Which of these steps are valid? Checking proposed lower bounds for the ⁵S° energy of Zn²⁶⁺

In Zn²⁶⁺, N = 4 electrons move around a fixed nucleus of charge Z = 30. In atomic units their nonrelativistic Hamiltonian is H = Σ h_i + Σ 1/r_ij, with h = −½∇² − Z/r and the second sum over the 6 pairs. We bound E, the lowest energy with total spin S = 2, orbital angular momentum L = 0 and odd parity, in the continuum and not just in a basis set. H conserves those and the z components of S and L, so we fix them all. States and levels of H always mean those of this sector. Working is shown rounded, but the final bounds have been verified in interval arithmetic from the exact integrals. Bounds on E are rounded outwards, and other bounds may be too. Some working uses unrounded values, so its last digits may not match, and a number printed as zero may only be small.

Shells and pairs
The levels of h are −Z²/2n², which is −450 for the K shell (1s) and −112.5 for the L shell (2s and 2p). Call everything orthogonal to them external, or X. There h ≥ −Z²/18 = −50.00. All the spins are parallel, so the K shell holds at most one electron. The lowest occupation of the shells is KL³, with a one-electron energy of −(7/8)Z² = −787.5. Its only ⁵S° term comes from the configuration 1s 2p³. Call it Φ. Here are the hydrogenic pair states, with the mean number of pairs that Φ has in each.
pair | number | ⟨r₁₂⟩ | ⟨1/r₁₂⟩
1s2s ³S | 0 | 0.2087 | 5.638
1s2p ³P° | 3 | 0.1794 | 6.772
2s2p ³P° | 0 | 0.2969 | 3.984
2p² ³P | 3 | 0.2406 | 4.922

The upper bound
Summed over the pairs, the repulsion is 3·6.772 + 3·4.922 = 35.08, so the hydrogenic state has the energy −752.42. With Z − q in place of Z in its orbitals, it has −(7/8)(Z² − q²) + 1.169(Z − q). That is least at q = 0.668, and gives E ≤ −752.80. Hydrogenic orbitals with the separate charges 29.9 for 1s and 28.6 for 2p give E ≤ −753.14.

A valid lower bound to start from
Bazley's inequality says that 1/r₁₂ ≥ Π(Π r₁₂ Π)⁻¹Π for any projector Π on pair states. For each pair we may choose Π according to where the other electrons are, since that commutes with everything that acts on the pair. Take Π to project on the KL or LL pair states, whichever makes the number of K electrons 1, and Π = 0 if neither does. The resulting Hamiltonian conserves the occupation of the shells. With one K electron, each pair within the K and L shells keeps a repulsion of 1/⟨r₁₂⟩. All other pairs keep nothing.

Φ keeps a repulsion of 3·5.575 + 3·4.156 = 29.19, which gives an energy of −758.31. Each other occupation that occurs in the sector has a floor under its energy.
occupation | one-electron energy ≥ | lowest term | repulsion kept | floor
KL²X | −725.00 | 1s 2s 2p ⁴P° | 13.73 | −711.27
KLX² | −662.50 | 1s 2s ³S | 4.79 | −657.71
Of the remaining occupations that symmetry doesn't rule out, KX³ has the lowest floor, −600.00.
So −758.31 ≤ E ≤ −753.14. Here, as exercises, are some proposals for other steps that a proof might take. We set them knowing the answers, and any of them may be wrong on purpose. An operator inequality has to hold in every state, so one test function can refute it, but only an argument can confirm it.

Proposal 1
For the pair state ψ = 2p² ³P, use 1/r₁₂ ≥ w|ψ⟩⟨ψ| with w = 1/√⟨r₁₂²⟩.
Check: Here w = 1/√0.06667 = 3.87. The sharpest test is the function f = r₁₂ψ, for which the left side is ⟨f|1/r₁₂|f⟩ = ⟨r₁₂⟩ = 0.241 and the right side is w⟨r₁₂⟩² = 0.224. So the step is valid, and follows from Bazley's inequality, which keeps 1/0.2406 = 4.16.

Proposal 2
Carry our bound over to the same term of Rb³³⁺ by scaling, which gives −758.31·(37/30)² = −1153.48.
Check: With lengths in units of 1/Z, H/Z² is a fixed one-electron operator plus 1/Z times the repulsion. So E/Z² can only fall as Z rises, and a lower bound on it carries over to smaller charges only. A trial state for Rb³³⁺, with the charges 36.9 for 1s and 35.6 for 2p, has the energy −1155.33. So the step is false.

Proposal 3
Use Onsager's inequality, Σ 1/r_ij ≥ Σ (w∗σ)(r_i) − ½∫σ(w∗σ) − Nw(0)/2 for any charge σ, with w(r) = 1/r for r > 0.086, and (3 − r²/0.086²)/0.172 within.
Check: This w is at most 1/r. The argument also needs the w-energy of the electrons minus σ to be nonnegative, so the Fourier transform of w must be nonnegative. This w is the potential of a charged ball, with the transform (4π/k²)·3(sin u − u cos u)/u³, where u = 0.086k. That is negative at k = 70, so the argument is false.

Proposal 4
Sharpen Bazley's inequality for the KL and LL pairs of Φ, by letting a pair that leaves its shells attract with strength κ = 38. Those pairs now lose Δ = 5.89 of their repulsion, and the parts of ψ/r₁₂ that leave their shells have a total squared norm of σ² = 55.0. The Schur complement cuts the loss to 1/(1/Δ + κ/σ²) = 1.16. Since −711.27 − κ is still high enough, E ≥ −753.59.
Check: The inequality for each pair is right. But a state pays κ once for every pair whose removal leaves the same shells as removing one of those pairs from KL³. The lowest floor after paying is that of KL²X, which has three such pairs, and falls to −711.27 − 3·38 = −825.27. So the step is unproved, and that floor is all that it gives.

Proposal 5
Remove the angles, with 1/r₁₂ ≥ 0.45/√(r₁² + r₂²).
Check: The mean of 1/r₁₂ over directions is 1/max(r₁, r₂), which has the sum 38.2 in Φ. But the inequality has to hold in every direction. With the electrons on opposite sides at the same radius r, it needs 1/2r ≥ 0.45/(√2 r). That is the worst case, since r₁₂ ≤ r₁ + r₂ ≤ √2 √(r₁² + r₂²). So the step is valid, but it keeps less than 0.45·38.2 = 17.2 in Φ.

Proposal 6
Turn a pair term into a one-electron term. If there are n 2p electrons, the number of pairs among them is at least 2n − 2.5.
Check: There are n(n − 1)/2 pairs. In Φ that is 3, against 3.5. Completing the square for any real n would need the constant 2.5²/2 = 3.125. But n is a whole number, and 2n − n(n − 1)/2 is then at most 3, which it reaches at n = 2. So the step is false.

Proposal 7
Use the screened 2p orbitals of charge 28.6, with projector p, in place of the hydrogenic ones. For l = 1, bound the one-electron operator by h ≥ −112.58p − 62(1 − p).
Check: In the screened orbital itself ⟨h⟩ = −112.25, so no harm shows there. But h couples it to other orbitals. Its squared overlap with the true 2p is [4·28.6·30/58.6²]⁵ = 0.99715. In the true orbital the left side is −112.50, and the right side is −112.58·0.99715 − 62·0.00285 = −112.44. So the step is false. To find a valid coefficient, note that h + 62 has one negative level with l = 1, and that the next level of h is −50.00. So the mean of its inverse in the screened orbital is at most G = −0.99715/50.50 + 0.00285/12.00 = −0.01951. Since that is negative, h + 62 ≥ p/G. Any coefficient of p up to −62 + 1/G = −113.27 is therefore valid.